The ground-state spin of Fe₈ as a sulfide-bridged trigonal prism with both ends capped

Sites 1, 8 are Fe²⁺ (s = 2); sites 2…7 are Fe³⁺ (s = 5/2). H = Σ J Sᵢ·Sⱼ over 15 bonds (model values, cm⁻¹):
J = 400 on 2–5, 3–6, 4–7
J = 250 on 1–2, 1–3, 1–4, 5–8, 6–8, 7–8
J = 200 on 2–3, 2–4, 3–4, 5–6, 5–7, 6–7
Without diagonalizing, which total spin from 0 to 19 has the least energy E(S)? M is the total Sᶻ.

Bounds are rounded outwards (lower ones down, upper ones up). Differences and the percentage come from the printed bounds.

Lieb–Mattis fails on the loop 1–2–3–1, with its 3 antiferromagnetic bonds. A best collinear state turns 3, 4, 5, 8 down and frustrates 1–2, 3–4, 5–8, 6–7, for an energy −22500 + 2×5000 = −12500 and |M| = 0.

S(A) sums the spins on the sites A, and a ⊗ b → c gives the sizes of two spins and of their sum. In a coupled state Sᵢ acts as gᵢS(A) (projection theorem), with g = 1 at first. Joining A to B adds the energy K times the product S(A)·S(B), where K = Σ J gᵢgⱼ over the bonds between them:
  Align S(1,7) to 9/2: g = 4/9 for s = 2 and 5/9 for s = 5/2.
  Align S(2,6) to 5: g = 1/2.
  Align S(3,5) to 5: g = 1/2.
  Align S(4,8) to 9/2: g = 4/9 for s = 2 and 5/9 for s = 5/2.
  S(2,6) with S(3,5), 5 ⊗ 5 → 0: product (0 − 30 − 30)/2 = −30, K = 2×200×(1/2)×(1/2) + 2×400×(1/2)×(1/2) = 300, energy −9000.
  S(1,7) with S(4,8), 9/2 ⊗ 9/2 → 0: product (0 − 24.75 − 24.75)/2 = −24.75, K = 2×250×(4/9)×(5/9) + 400×(5/9)×(5/9) = 20000/81, energy −55000/9.
So min E ≤ −9000 − 55000/9 = −136000/9, with S = 0. A matrix-product state certifies E(0) ≤ −15631. Any sector with a lower bound above that is out.

Split H − 1225M into solvable pieces, whose minima add up to a lower bound. M′ is a piece's own M:
  50 S₁·S₂ − 125M′ is least at 2 ⊗ 5/2 → 3/2: 50×(−5.5) − 125×(3/2) = −462.5; likewise S₁·S₃, S₁·S₄, S₅·S₈, S₆·S₈ and S₇·S₈
  400 S₂·S₅ − 400M′ is least at 5/2 ⊗ 5/2 → 0: 400×(−8.75) − 400×0 = −3500; likewise S₃·S₆ and S₄·S₇
  100 S(1,2,3,4)² − 700M′ is least at spin 5/2: 100×8.75 − 700×(5/2) = −875; likewise S(5,6,7,8)²
Bonds in several pieces get their full J: 200 + 50 = 250 on 1–2 (and bonds equivalent by symmetry). The pieces' fields total 700 + 3×125 = 1075 on 1, 8; 700 + 400 + 125 = 1225 on 2…7. The field missing on single spins costs at most 2×150×2 = 600. Subtract the squares' s(s+1) terms, 6450. The sum is −6×462.5 − 3×3500 − 2×875 − 600 − 6450 = −22075, so at M = S, E(S) ≥ −22075 + 1225S. That reaches −15631 at S ≈ 5.26, and excludes S ≥ 6.

A moment bound minimizes ⟨H⟩ requiring only ⟨O†O⟩ ≥ 0 for spin polynomials O of a given degree (at degree 3, scalars and vectors on connected sites), and that S² acts as S(S+1) in the moments used. Optimality adds two facts about a sector's lowest state: ⟨[H, Sᵢ·Sⱼ×Sₖ]⟩ = 0, and ⟨[O, [H, O]]⟩ ≥ 0 for O = Σ c Sᵢ·Sⱼ. Certified bounds on E(S) (costs are for S = 0), with a dash where one wasn't run:
S | multiplets | degree 1 (6 moments, <0.1 s) ≥ | degree 2 (59, <0.1 s) ≥ | + optimality (59, <0.1 s) ≥ | + degree 3 (305, 0.7 s) ≥ | trial ≤
0 | 2085 | −17626 | −15832 | −15808 | −15668 | −15631
1 | 6005 | −17476 | −15683 | −15662 | −15531 | −15481
2 | 9225 | −17178 | −15385 | – | – | –
3 | 11,425 | −16730 | −14937 | – | – | –
4 | 12,460 | −16133 | −14338 | – | – | –
5 | 12,370 | −15387 | – | – | – | –
The spins not listed are already excluded.

Degree 1 removes S = 5; degree 2 removes S = 2, 3 and 4; optimality removes none; degree 3 removes S = 1. E(0) is enclosed to 37 cm⁻¹ (0.24% of 15631). So the ground state has S = 0, as the collinear state suggests. The lowest level of another spin lies between −15531 + 15631 = 100 and −15481 + 15668 = 187 cm⁻¹ higher.

Uncertified, symmetrized ⟨Sᵢ·Sⱼ⟩ at S = 0 in the last relaxation (trial state in brackets), for one bond of each symmetry class: −2.41 (−2.35) on 1–2, −2.04 (−2.08) on 2–3, −8.01 (−8.01) on 2–5.